Casimir bounds for a Heisenberg magnet in a field on a graph of five sites and six bonds

Site i has spin sᵢ and spin vector Sᵢ (ħ = 1). Enclose the lowest eigenvalue E₀ of
  (a) H = S₁·S₂ + S₁·S₃ + S₂·S₃ + S₂·S₄ + S₃·S₄ + S₃·S₅ − 4Σᵢ Sᵢᶻ, with all spins 1
  (b) H = S₁·S₂ + S₁·S₃ + S₂·S₃ + S₂·S₄ + S₃·S₄ + S₃·S₅ − Σᵢ Sᵢᶻ, with all spins 1/2

Bounds are rounded outwards (lower ones down, upper ones up). Percentages come from the rounded numbers as printed.

(a) Giving each term its own lowest eigenvalue, E₀ ≥ −32. Larger blocks can do better, and the addition of angular momenta solves some of them.

If the spins of two groups of sites add up to p ≥ q, the scalar product of their spin vectors is at least −q(p + 1). Two groups of sites whose spins add up to p and q have, at total spin S, a scalar product of at least [S(S+1) − p(p+1) − q(q+1)]/2. When a block's field μ equals one of its allowed values of S, S(S+1)/2 − μS is least there. Allowing single bonds to take shares of the field, write H as the sum of the left sides in
  −S₁ᶻ ≥ −1
  −S₄ᶻ ≥ −1
  2(−S₅ᶻ) ≥ −2
  S₁·S₂ − 2(S₁ + S₂)ᶻ ≥ (6 − 2·2)/2 − 4 = −3
  S₁·S₃ − (S₁ + S₃)ᶻ ≥ (2 − 2·2)/2 − 1 = −2
  S₂·S₃ ≥ −1·2 = −2
  S₂·S₄ − 2(S₂ + S₄)ᶻ ≥ −3
  S₃·S₄ − (S₃ + S₄)ᶻ ≥ −2
  S₃·S₅ − 2(S₃ + S₅)ᶻ ≥ −3
The shared terms add up: −1 − 1·2 − 1 = −4 for S₁ᶻ, S₄ᶻ; −2 − 1·2 = −4 for S₅ᶻ; −1·2 − 1·2 = −4 for S₂ᶻ; −1 − 1 − 1·2 = −4 for S₃ᶻ. So E₀ ≥ −19.

Allowing stars (a site with some of its neighbours), write H as the sum of the left sides in
  2(−S₅ᶻ) ≥ −2
  S₂·(S₁ + S₄) − 2(S₁ + S₂ + S₄)ᶻ ≥ (6 − 2 − 6)/2 − 4 = −5
  S₃·(S₁ + S₂) − 2(S₁ + S₂ + S₃)ᶻ ≥ −5
  S₃·(S₄ + S₅) − 2(S₃ + S₄ + S₅)ᶻ ≥ −5
Here −2 − 1·2 = −4 for S₅ᶻ; −1·2 − 1·2 = −4 for S₂ᶻ, S₁ᶻ, S₄ᶻ, S₃ᶻ. So E₀ ≥ −17.

Over all pairs of a group with total spin S, Σ Sᵢ·Sⱼ = [S(S+1) − Σ sᵢ(sᵢ+1)]/2. Allowing fully connected groups, write H as the sum of the left sides in
  (8/5)(−S₅ᶻ) ≥ −8/5
  (1/5)[S₁·S₂ − 2(S₁ + S₂)ᶻ] ≥ (1/5)[(6 − 2·2)/2 − 4] = −3/5
  (1/5)[S₂·S₄ − 2(S₂ + S₄)ᶻ] ≥ −3/5
  (2/5)[S₂·(S₁ + S₄) − 3(S₁ + S₂ + S₄)ᶻ] ≥ (2/5)[(12 − 2 − 6)/2 − 9] = −14/5
  (1/5)[S₃·(S₁ + S₅) − 2(S₁ + S₃ + S₅)ᶻ] ≥ (1/5)[(6 − 2 − 6)/2 − 4] = −1
  (1/5)[S₃·(S₂ + S₅) − 2(S₂ + S₃ + S₅)ᶻ] ≥ −1
  (1/5)[S₃·(S₄ + S₅) − 2(S₃ + S₄ + S₅)ᶻ] ≥ −1
  (2/5)[S₃·(S₁ + S₄ + S₅) − 3(S₁ + S₃ + S₄ + S₅)ᶻ] ≥ (2/5)[(12 − 2 − 12)/2 − 9] = −4
  (2/5)[S₁·S₂ + S₁·S₃ + S₂·S₃ − 2(S₁ + S₂ + S₃)ᶻ] ≥ (2/5)[(6 − 3·2)/2 − 4] = −8/5
  (2/5)[S₂·S₃ + S₂·S₄ + S₃·S₄ − 2(S₂ + S₃ + S₄)ᶻ] ≥ −8/5
Here −8/5 − (1/5)·2 − (1/5)·2 − (1/5)·2 − (2/5)·3 = −4 for S₅ᶻ; 1/5 + 2/5 + 2/5 = 1 for S₁·S₂, S₂·S₄, S₁·S₃, S₂·S₃, S₃·S₄; −(1/5)·2 − (2/5)·3 − (1/5)·2 − (2/5)·3 − (2/5)·2 = −4 for S₁ᶻ, S₄ᶻ; −(1/5)·2 − (1/5)·2 − (2/5)·3 − (1/5)·2 − (2/5)·2 − (2/5)·2 = −4 for S₂ᶻ; 1/5 + 1/5 + 1/5 + 2/5 = 1 for S₃·S₅; −(1/5)·2 − (1/5)·2 − (1/5)·2 − (2/5)·3 − (2/5)·2 − (2/5)·2 = −4 for S₃ᶻ. So E₀ ≥ −79/5 = −15.8. Allowing bipartite blocks (two groups with every bond between them) gains nothing.

For an upper bound, take the state with
  S₁ + S₂ + S₄ + S₅ (spin 4) and S₃ coupled to spin 4 up, with scalar product −1 and ⟨S₁ᶻ⟩ = ⟨S₂ᶻ⟩ = ⟨S₄ᶻ⟩ = ⟨S₅ᶻ⟩ = 19/20, ⟨S₃ᶻ⟩ = 1/5
In a group of sites at its largest spin p, Sᵢ acts as sᵢ/p times the group's spin, and an inner bond gives sᵢsⱼ. The moments follow from a rule: if spins p and q are coupled to total spin S with Sᶻ = S, the first has the mean z component [S(S+1) + p(p+1) − q(q+1)]/(2S + 2). This gives ⟨H⟩ = 1 − 1/4 − 1/4 + 1 − 1/4 − 1/4 − 4·4 = −15.

Hence −15.8 ≤ E₀ ≤ −15, a gap of 5.3% of the trial energy's depth below the spectrum's mean (at 0). Numerically (uncertified) E₀ ≈ −15.0000, so the lower bound has all of the slack.

(b) Term by term, E₀ ≥ −7.

Allowing single bonds to take shares of the field, write H as the sum of the left sides in
  −S₅ᶻ ≥ −1/2
  S₁·S₂ − (S₁ + S₂)ᶻ ≥ (2 − 2·(3/4))/2 − 1 = −3/4
  S₁·S₃ ≥ −(1/2)·(3/2) = −3/4
  S₂·S₃ ≥ −3/4
  S₂·S₄ ≥ −3/4
  S₃·S₄ − (S₃ + S₄)ᶻ ≥ −3/4
  S₃·S₅ ≥ −3/4
So E₀ ≥ −5.

Allowing stars, write H as the sum of the left sides in
  (1/2)[S₁·S₂ − (S₁ + S₂)ᶻ] ≥ (1/2)[(2 − 2·(3/4))/2 − 1] = −3/8
  (1/2)[S₂·S₄ − (S₂ + S₄)ᶻ] ≥ −3/8
  (1/12)S₁·(S₂ + S₃) ≥ −(1/12)·(1/2)·2 = −1/12
  (5/12)S₂·(S₁ + S₃ + S₄) ≥ −(5/12)·(1/2)·(5/2) = −25/48
  (1/3)[S₃·(S₁ + S₅) − (3/2)(S₁ + S₃ + S₅)ᶻ] ≥ (1/3)[(15/4 − 3/4 − 2)/2 − 9/4] = −7/12
  (1/3)[S₃·(S₄ + S₅) − (3/2)(S₃ + S₄ + S₅)ᶻ] ≥ −7/12
  (1/4)S₃·(S₁ + S₂ + S₄) ≥ −(1/4)·(1/2)·(5/2) = −5/16
  (1/3)S₃·(S₁ + S₂ + S₄ + S₅) ≥ −(1/3)·(1/2)·3 = −1/2
  (1/12)S₄·(S₂ + S₃) ≥ −1/12
Here 1/2 + 1/12 + 5/12 = 1 for S₁·S₂; −1/2 − (1/3)·(3/2) = −1 for S₁ᶻ, S₄ᶻ; −1/2 − 1/2 = −1 for S₂ᶻ; 1/2 + 5/12 + 1/12 = 1 for S₂·S₄; 1/12 + 1/3 + 1/4 + 1/3 = 1 for S₁·S₃; 5/12 + 1/4 + 1/3 = 1 for S₂·S₃; 1/3 + 1/3 + 1/3 = 1 for S₃·S₅; −(1/3)·(3/2) − (1/3)·(3/2) = −1 for S₃ᶻ, S₅ᶻ; 1/3 + 1/4 + 1/3 + 1/12 = 1 for S₃·S₄. So E₀ ≥ −41/12 ≥ −3.4167.

Allowing fully connected groups, write H as the sum of the left sides in
  (2/5)[S₁·S₂ − (S₁ + S₂)ᶻ] ≥ (2/5)[(2 − 2·(3/4))/2 − 1] = −3/10
  (2/5)[S₂·S₄ − (S₂ + S₄)ᶻ] ≥ −3/10
  (1/5)[S₃·S₅ − (S₃ + S₅)ᶻ] ≥ (1/5)[(2 − 2·(3/4))/2 − 1] = −3/20
  (2/15)[S₂·(S₁ + S₄) − (3/2)(S₁ + S₂ + S₄)ᶻ] ≥ (2/15)[(15/4 − 3/4 − 2)/2 − 9/4] = −7/30
  (4/15)[S₃·(S₁ + S₅) − (3/2)(S₁ + S₃ + S₅)ᶻ] ≥ (4/15)[(15/4 − 3/4 − 2)/2 − 9/4] = −7/15
  (4/15)[S₃·(S₄ + S₅) − (3/2)(S₃ + S₄ + S₅)ᶻ] ≥ −7/15
  (1/5)S₃·(S₁ + S₄ + S₅) ≥ −(1/5)·(1/2)·(5/2) = −1/4
  (1/15)S₃·(S₁ + S₂ + S₄ + S₅) ≥ −(1/15)·(1/2)·3 = −1/10
  (7/15)[S₁·S₂ + S₁·S₃ + S₂·S₃] ≥ (7/15)(3/4 − 3·(3/4))/2 = −7/20
  (7/15)[S₂·S₃ + S₂·S₄ + S₃·S₄] ≥ −7/20
Here 2/5 + 2/15 + 7/15 = 1 for S₁·S₂, S₂·S₄; −2/5 − (2/15)·(3/2) − (4/15)·(3/2) = −1 for S₁ᶻ, S₄ᶻ; −2/5 − 2/5 − (2/15)·(3/2) = −1 for S₂ᶻ; 1/5 + 4/15 + 4/15 + 1/5 + 1/15 = 1 for S₃·S₅; −1/5 − (4/15)·(3/2) − (4/15)·(3/2) = −1 for S₃ᶻ, S₅ᶻ; 4/15 + 1/5 + 1/15 + 7/15 = 1 for S₁·S₃, S₃·S₄; 1/15 + 7/15 + 7/15 = 1 for S₂·S₃. So E₀ ≥ −89/30 ≥ −2.9667. Allowing bipartite blocks gains nothing.

For an upper bound, take the state with
  S₃ and S₁ + S₂ + S₄ + S₅ (spin 2) coupled to spin 3/2 up, with scalar product −3/2 and ⟨S₁ᶻ⟩ = ⟨S₂ᶻ⟩ = ⟨S₄ᶻ⟩ = ⟨S₅ᶻ⟩ = 9/20, ⟨S₃ᶻ⟩ = −3/10
This gives ⟨H⟩ = 1/4 − 3/8 − 3/8 + 1/4 − 3/8 − 3/8 − 3/2 = −5/2 = −2.5.

Hence −2.9667 ≤ E₀ ≤ −2.5, a gap of 19% of the trial energy's depth below the spectrum's mean (at 0). Numerically E₀ ≈ −2.5000, so the lower bound has all of the slack.